6 to 79 fermions held together by a power-law potential

N identical fermions move in the three-dimensional continuum at zero total momentum, with H = Σpᵢ²/2m + Σv(rᵢⱼ) over all pairs and v(r) = −1/√r. Units are ħ = m = 1. They have four spin states. Bound the bottom E of the spectrum when these hold 2 + 2 + 1 + 1, 4 + 4 + 4 + 3, 9 + 9 + 9 + 8 or 20 + 20 + 20 + 19 particles.

Bounds are rounded outwards (lower ones down, upper ones up), with each boson energy in the summary rounded up. Gaps come from the printed numbers.

Pairs. At zero total momentum H is the sum over pairs of ap² + v with a = 2/N (Hall–Post), so an even pair is above that operator's lowest even level, and an odd pair above its lowest odd one (0 if there is none). Even pairs outnumber odd ones by at most Σ(column − row) over the Young diagram whose columns are the spin populations.
Stars. H is also half the sum, over each choice of a central particle, of the others moving independently around it in ap² + v with a = 1/(N − 1) (Lévy-Leblond). They must fill its levels by Pauli's rule. Let Fₙ be the sum of the lowest n states; labels such as 1p count the levels within a partial wave. A spin state with n particles then contributes [(N − n)Fₙ + nFₙ₋₁]/2.
Upper bounds come from determinants of oscillator orbitals, the lowest being exp(−r²/2s), filled in the order x, y, z, xx, xy, xz, yy, …. With Q quanta, their internal kinetic energy is (Q + (3/2)(N − 1))/2s, and their potential energy is a sum of Talmi integrals Iₖ, the means of v in the densities r²ᵏ exp(−r²/2s). As v is concave in r², any tangent α + λr² lies above it, and that solvable problem bounds E from the same side (envelope theory).

N = 2 + 2 + 1 + 1. At a = 1/3 the even and odd levels are at least −0.6318 and −0.4134. The diagram gives 5, so at least 5 of the 15 pairs are odd, and E ≥ 10 × (−0.6318) + 5 × (−0.4134) ≥ −8.385. At a = 1/5 the lowest states are at or above −0.7491 (1s) and −0.4901 (1p ×3), so E ≥ 4 F₂ + 7 F₁ = 4 × (−1.2392) + 7 × (−0.7491) ≥ −10.201. The determinant has Q = 2 and ⟨H⟩ = 4.75/s + (39/4)I₀ + (9/2)I₁ + (3/4)I₂. At s = 1.83, I₀, I₁, … ≈ −0.7394, −0.6162, −0.5546, so ⟨H⟩ ≈ 2.596 − 10.398 and E ≤ −7.802. The tangent at r = 2.85 has α ≈ −0.74044 and λ ≈ 0.018232, so E ≤ 15α + 9.5√(12λ) ≤ −6.663.

N = 4 + 4 + 4 + 3. At a = 2/15 the even and odd levels are at least −0.8575 and −0.5611. The diagram gives 0, so on average at least 52.5 of the 105 pairs are odd, and E ≥ 52.5 × (−0.8575) + 52.5 × (−0.5611) ≥ −74.48. At a = 1/14 the lowest states are at or above −1.0558 (1s) and −0.6908 (1p ×3), so E ≥ 16.5 F₄ + 12 F₃ + 1.5 F₂ = 16.5 × (−3.1282) + 12 × (−2.4374) + 1.5 × (−1.7466) ≥ −83.49. The determinant has Q = 11 and ⟨H⟩ = 16/s + (165/4)I₀ + 45I₁ + (75/4)I₂. At s = 0.745, I₀, I₁, … ≈ −0.9257, −0.7714, −0.6943, so ⟨H⟩ ≈ 21.48 − 85.92 and E ≤ −64.44. The tangent at r = 1.98 has α ≈ −0.88834 and λ ≈ 0.045319, so E ≤ 105α + 32√(30λ) ≤ −55.96.

N = 9 + 9 + 9 + 8. At a = 2/35 the even and odd levels are at least −1.138 and −0.745. The diagram gives −85, so at least 340 of the 595 pairs are odd, and E ≥ 255 × (−1.138) + 340 × (−0.745) ≥ −543.5. At a = 1/34 the lowest states are at or above −1.420 (1s), −0.929 (1p ×3), −0.853 (2s) and −0.718 (1d ×5), so E ≥ 39 F₉ + 27 F₈ + 4 F₇ = 39 × (−7.932) + 27 × (−7.214) + 4 × (−6.496) ≥ −530.2. The determinant has Q = 50 and ⟨H⟩ = 50.5/s + (1179/8)I₀ + (1917/8)I₁ + (377/8)I₂ + (819/8)I₃ + (117/2)I₄. At s = 0.373, I₀, I₁, … ≈ −1.1005, −0.91709, −0.82538, −0.76642, −0.72384, so ⟨H⟩ ≈ 135.4 − 541.6 and E ≤ −406.2. The tangent at r = 1.6 has α ≈ −0.9882 and λ ≈ 0.07720, so E ≤ 595α + 101√(70λ) ≤ −353.1.

N = 20 + 20 + 20 + 19. At a = 2/79 the even and odd levels are at least −1.492 and −0.977. The diagram gives −624, so on average at least 1852.5 of the 3081 pairs are odd, and E ≥ 1228.5 × (−1.492) + 1852.5 × (−0.977) ≥ −3643. At a = 1/78 the lowest states are at or above −1.872 (1s), −1.225 (1p ×3), −1.125 (2s), −0.947 (1d ×5), −0.897 (2p ×3), −0.845 (3s) and −0.787 (1f ×7), so E ≥ 88.5 F₂₀ + 60 F₁₉ + 9.5 F₁₈ = 88.5 × (−19.665) + 60 × (−18.878) + 9.5 × (−18.091) ≥ −3045. The determinant has Q = 177 and ⟨H⟩ ≈ 147/s − 2064/s^(1/4). At s = 0.187, ⟨H⟩ ≈ 786 − 3139 and E ≤ −2353. The tangent at r = 1.27 has α ≈ −1.109 and λ ≈ 0.1375, so E ≤ 3081α + 294√(158λ) ≤ −2046.

Summary. The first bound puts every pair in the even level. The gap is between the best lower bound and the upper one, relative to the size of the lower bound.
N | no Pauli rule | parity | stars | upper bound | gap
2 + 2 + 1 + 1 | −9.477 | −8.385 | −10.201 | −7.802 | 7.0% (parity)
4 + 4 + 4 + 3 | −90.04 | −74.48 | −83.49 | −64.44 | 13% (parity)
9 + 9 + 9 + 8 | −677.2 | −543.5 | −530.2 | −406.2 | 23% (stars)
20 + 20 + 20 + 19 | −4597 | −3643 | −3045 | −2353 | 23% (stars)
Subtracting the energy of a Gaussian state of as many bosons proves that antisymmetry costs at least −8.385 + 9.201 = 0.816 for N = 6, −74.48 + 87.41 = 12.93 for N = 15, −530.2 + 657.0 = 126.8 for N = 35 and −3045 + 4462 = 1417 for N = 79.